Rydberg blockade on an 11-site patch of the Lieb lattice, at detuning Δ = 6

11 atoms sit on a square grid of spacing 1 (dots are empty):
  1  2  3  4  5
  .  .  6  .  .
  7  8  9 10 11
A radius of 1.6 blockades 14 pairs: 1–2, 2–3, 2–6, 3–4, 3–6, 4–5, 4–6, 6–8, 6–9, 6–10, 7–8, 8–9, 9–10, 10–11. No such pair may be doubly excited. In units of half the Rabi frequency, H = −Σ σˣᵢ − Δk on the allowed configurations, where k counts excited atoms and Δ = 6. Bound the lowest energy E₀.

Bounds, including those on Hψ/ψ, ⟨k⟩ and the cliques' levels, are rounded outwards (lower ones down, upper ones up). Widths come from the printed bounds.

Keeping the blockade only inside the cliques {1,2}, {3,4,6}, {5}, {7,8}, {9}, {10,11} enlarges the space, which can only lower the energy. Each clique is then a superatom whose drive grows as √size, with lowest level −(6 + √(36 + 4×3))/2 > −6.465, −(6 + √(36 + 4×2))/2 > −6.317 and −(6 + √(36 + 4×1))/2 > −6.163, so E₀ ≥ −6.465 − 3×6.317 − 2×6.163 = −37.742.

Off-diagonal elements are ≤ 0, so E₀ ≥ min Hψ/ψ for any ψ > 0 (Barta). The N(k) configurations with k excitations leave at most F(k) atoms free to be excited. Take ψ = 3.4ᵏ. Then Hψ/ψ (last column) is lowest for an excited set that leaves the most free:
k | N | such a set | its free atoms | F | −k/3.4 − 6k − 3.4F ≥
0 | 1 | {} | {1…11} | 11 | −37.4
1 | 11 | {1} | {3…11} | 9 | −36.9
2 | 41 | {1,5} | {3,6…11} | 7 | −36.39
3 | 68 | {1,3,5} | {7…11} | 5 | −35.89
4 | 50 | {1,3,5,7} | {9,10,11} | 3 | −35.38
5 | 13 | {1,3,5,7,9} | {11} | 1 | −34.88
6 | 1 | {1,3,5,7,9,11} | {} | 0 | −37.77
So this ψ gives E₀ ≥ −37.77. From above, ψ = 13ᵏ weights the rows by N×169ᵏ, mostly k = 5 (7.1%) and k = 6 (92.7%). The unrounded weights give ⟨k⟩ ≥ 5.925, so E₀ ≤ −(6 + 2/13)⟨k⟩ ≤ −36.46.

Now let ψ be any function of k. Barta gives E₀ ≥ −37.04 if every ratio r(k) = ψ(k+1)/ψ(k) has F(k)r(k) ≤ 37.04 − 6k − k/r(k−1). Rounding each down:
  r(0) = 37.04/11 → 3.367
  r(1) = (37.04 − 6 − 1/3.367)/9 → 3.415
  r(2) = (37.04 − 12 − 2/3.415)/7 → 3.493
  r(3) = (37.04 − 18 − 3/3.493)/5 → 3.636
  r(4) = (37.04 − 24 − 4/3.636)/3 → 3.979
  r(5) = (37.04 − 30 − 5/3.979)/1 → 5.783
and finally 37.04 − 36 − 6/5.783 ≈ 0.0025 ≥ 0. This is a tridiagonal eigenproblem with squared off-diagonals (k+1)F(k) = 11, 18, 21, 20, 15, 6. Rayleigh's upper bound replaces F(k) by its mean (k+1)N(k+1)/N(k), giving 11, 2²×41/11 ≈ 14.9, 3²×68/41 ≈ 14.9, 4²×50/68 ≈ 11.8, 5²×13/50 ≈ 6.50, 6²×1/13 ≈ 2.77.

Or each excited atom brings its own factor:
atoms | neighbours | factor | true occupation ≈
1, 5, 7, 11 | 1: {2} | 5.94 | 0.97
2, 4, 8, 10 | 2: {1,3,6} | 0.31 | <0.0001
3, 9 | 3: {2,4,6} | 5.94 | 0.97
6 | 6: {2,3,4,8,9,10} | 0.16 | <0.0001
Of the 185 configurations, none is worse than the first of these three:
  none excited, all free: −6×5.94 − 4×0.31 − 0.16 ≥ −37.040
  {1,3,5,7,9,11} excited, none free: −36 − 6/5.94 ≥ −37.011
  {1} excited, {3…11} free: −6 − 1/5.94 − 5×5.94 − 3×0.31 − 0.16 ≥ −36.959
So E₀ ≥ −37.040, against −37.77 with one factor.

Barta's and Rayleigh's bounds, each optimized separately, with parameters counted after symmetry and widths relative to the 0.974194 that driving provably gains below −36:
  ψ(k), from the two tridiagonal eigenvalues (6 parameters): [−37.0379, −36.4679], 59%
  a factor per excited atom (4 parameters): [−37.0106, −36.9741], 3.7%
  × a function of k (9 parameters): [−36.9768, −36.9741], 0.28%
  × a factor per free atom (12 parameters): [−36.974223, −36.974194], 0.0030%
  × pair factors at distance 2 in the blockade graph (16 parameters): [−36.974213, −36.974194], 0.0020%
  eigenvector (all 185 configurations): [−36.974195, −36.974194]

Eigenvectors also give E₀ ≥ −35.5144 at Δ = 5.75 and −38.4371 at 6.25. By concavity in Δ, the ground state's ⟨k⟩ lies between 4(36.974194 − 35.5144) = 5.839176 and 4(38.4371 − 36.974194) = 5.851624. So a measurement finds the one maximum independent set with probability ≥ ⟨k⟩ − 5 ≥ 0.839176 (numerically 0.86).